Heat-bath dynamics of the Blume–Capel chain

Each site of an infinite chain has a spin +, 0 or −. A configuration's weight has a factor 4 for each bond ++ or −−, 1/4 for each bond +− or −+, 1/2 for each spin 0 and 2 for each spin +. At rate 1 each site is redrawn given all the others. Bound the generator's gap Δ in equilibrium.

All bounds are rounded outwards (lower ones down, upper ones up). The percentage width comes from the printed bounds.

Minus the generator is H = Σhᵢ, with projectors hᵢ = 1 − (conditional average over site i). In each context, with a dot for that site, the odds of +:0:− are
512:8:1 in +·+
32:2:1 in +·0 0·+
4:1:2 in +·− 0·0 −·+
1:1:8 in 0·− −·0
1:4:128 in −·−

Path coupling gives Δ ≥ κ if a one-site difference between two copies always heals faster, by κ, than it spreads. The difference heals at rate 1, and spreads at the total variation by which it shifts a neighbour's law. When the site beyond is +, 0, −, that is:
difference | either side | worst total
+/0 | 1248/18235, 12/35, 18/35 | 36/35
+/− | 1500/3647, 57/70, 90/133 | 57/35
0/− | 12/35, 18/35, 108/665 | 36/35
So κ = 1 − 57/35 = −22/35, which fails.

H² is H plus anticommutators, and only nearby ones can be negative. They obey {hᵢ,hⱼ} ≥ −c(hᵢ + hⱼ), with c the largest canonical correlation below 1 between the two sites, given the rest. The leading cases, one for each nonzero value:
context | joint weights | c²
+··+ | [[2048,32,4], [32,2,1], [4,1,2]] | 0.0883
+··0 | [[512,32,16], [8,2,4], [1,1,8]] | 0.255
+··− | [[512,128,256], [8,8,64], [1,4,128]] | 0.252
0··0 | [[64,4,2], [4,1,2], [2,2,16]] | 240100x² − 149940x + 729 = 0, x = 0.620
0··− | [[32,8,16], [2,2,16], [1,4,128]] | 456190x² − 233289x + 729 = 0, x = 0.508
−··− | [[4,1,2], [1,1,8], [2,8,256]] | 0.341
So c ≤ 0.788: H² ≥ (1 − 2c)H has coefficient −0.576 and fails.

The transfer matrix on +, 0, − is [[32,2,1], [8,2,4], [2,2,16]]/4. From 16x³ − 200x² + 582x − 135 = 0 its top eigenvalue is 8.179, with left vector (1, 0.07011, 0.07661) and right (1, 0.2804, 0.1532). Unrounded, these give P(++) = 0.9484, P(+0) = 0.0166, P(+−) = 0.0045, P(0+) = 0.0166, P(00) = 0.0012, P(0−) = 0.0013, P(−+) = 0.0045, P(−0) = 0.0013, P(−−) = 0.0056.

Upper bounds. A test function Σₓe^(ikx)uₓ gives Δ ≤ f/S, its Dirichlet form over its variance, per site. Below, [w] is 1 where the string w occurs and 0 elsewhere. For u = [−] at k = 0, f sums probability × rate × |change|² over one direction of each move that contributes: +(−→+)+ 0.00181 × 512/521 × 1; +(−→+)0 0.000508 × 32/35 × 1; +(−→+)− 0.00222 × 4/7 × 1; +(−→0)+ 0.00181 × 8/521 × 1; +(−→0)0 0.000508 × 2/35 × 1; +(−→0)− 0.00222 × 1/7 × 1; 0(−→+)+ 0.000508 × 32/35 × 1; 0(−→+)0 0.000142 × 4/7 × 1; 0(−→+)− 0.000623 × 1/10 × 1; 0(−→0)+ 0.000508 × 2/35 × 1; 0(−→0)0 0.000142 × 1/7 × 1; 0(−→0)− 0.000623 × 1/10 × 1; −(−→+)+ 0.00222 × 4/7 × 1; −(−→+)0 0.000623 × 1/10 × 1; −(−→+)− 0.00272 × 1/133 × 1; −(−→0)+ 0.00222 × 1/7 × 1; −(−→0)0 0.000623 × 1/10 × 1; −(−→0)− 0.00272 × 4/133 × 1. S is the Fourier sum of the covariances at all distances, and both come from unrounded values. The best few distinct bounds from each length of string, with k the best multiple of π/2 or π/3 for each u:
u | mean | covariance at distance 0, 1, … | k | S | f | Δ ≤
spin | 0.958 | 0.0628, 0.0268, 0.0132 | 0 | 0.169 | 0.0403 | 0.239
[+] | 0.970 | 0.0295, 0.00835, 0.00396 | 0 | 0.0619 | 0.0229 | 0.370
[−] | 0.0114 | 0.0113, 0.00544, 0.00270 | 0 | 0.0329 | 0.00642 | 0.196
[+] − [0] | 0.950 | 0.0852, 0.0129, 0.00549 | 0 | 0.1326 | 0.07614 | 0.575
[++] | 0.948 | 0.0489, 0.0282, 0.00799 | 0 | 0.1364 | 0.07070 | 0.519
[−−] | 0.00557 | 0.00553, 0.00269, 0.00130 | 0 | 0.01609 | 0.003831 | 0.239
[+++] | 0.928 | 0.0671, 0.0468, 0.0270 | 0 | 0.244 | 0.147 | 0.603
[−−−] | 0.00272 | 0.00271, 0.00132, 0.000644 | 0 | 0.00789 | 0.00213 | 0.270
Optimizing u on 2, 3, 4, 5 sites (6, 18, 54, 162 parameters, 0.2 s) gives Δ ≤ 0.177, 0.160, 0.152, 0.147 at k = 0.

Lower bounds. Let εₘ be the least nonzero level of m consecutive terms with the worst fixed boundary. Terms more than 1 apart commute, so their products are ≥ 0, and ‖h‖ ≤ 1. Squaring the block and adding its translates, as Knabe did, then gives Δ ≥ (mεₘ − 1)/(m − 1), which no length below makes positive. A semidefinite program also finds a γ for which H² − γH splits into positive m-term pieces and positive distant products, so Δ ≥ γ.
m | largest matrix | εₘ ≥ | that boundary | unknowns in the program | γ | seconds
2 | 9 | 0.2128 | 0…0 | 27 | fails (≈ −0.10) | 0.03
3 | 27 | 0.1192 | 0…0 | 324 | fails (≈ −0.027) | 0.1
4 | 81 | 0.0872 | 0…− | 3159 | 0.00146 | 11
5 | 243 | 0.0634 | −…− | – | not run | 0.3

So 0.00146 ≤ Δ ≤ 0.147, a width of 99% of the upper bound.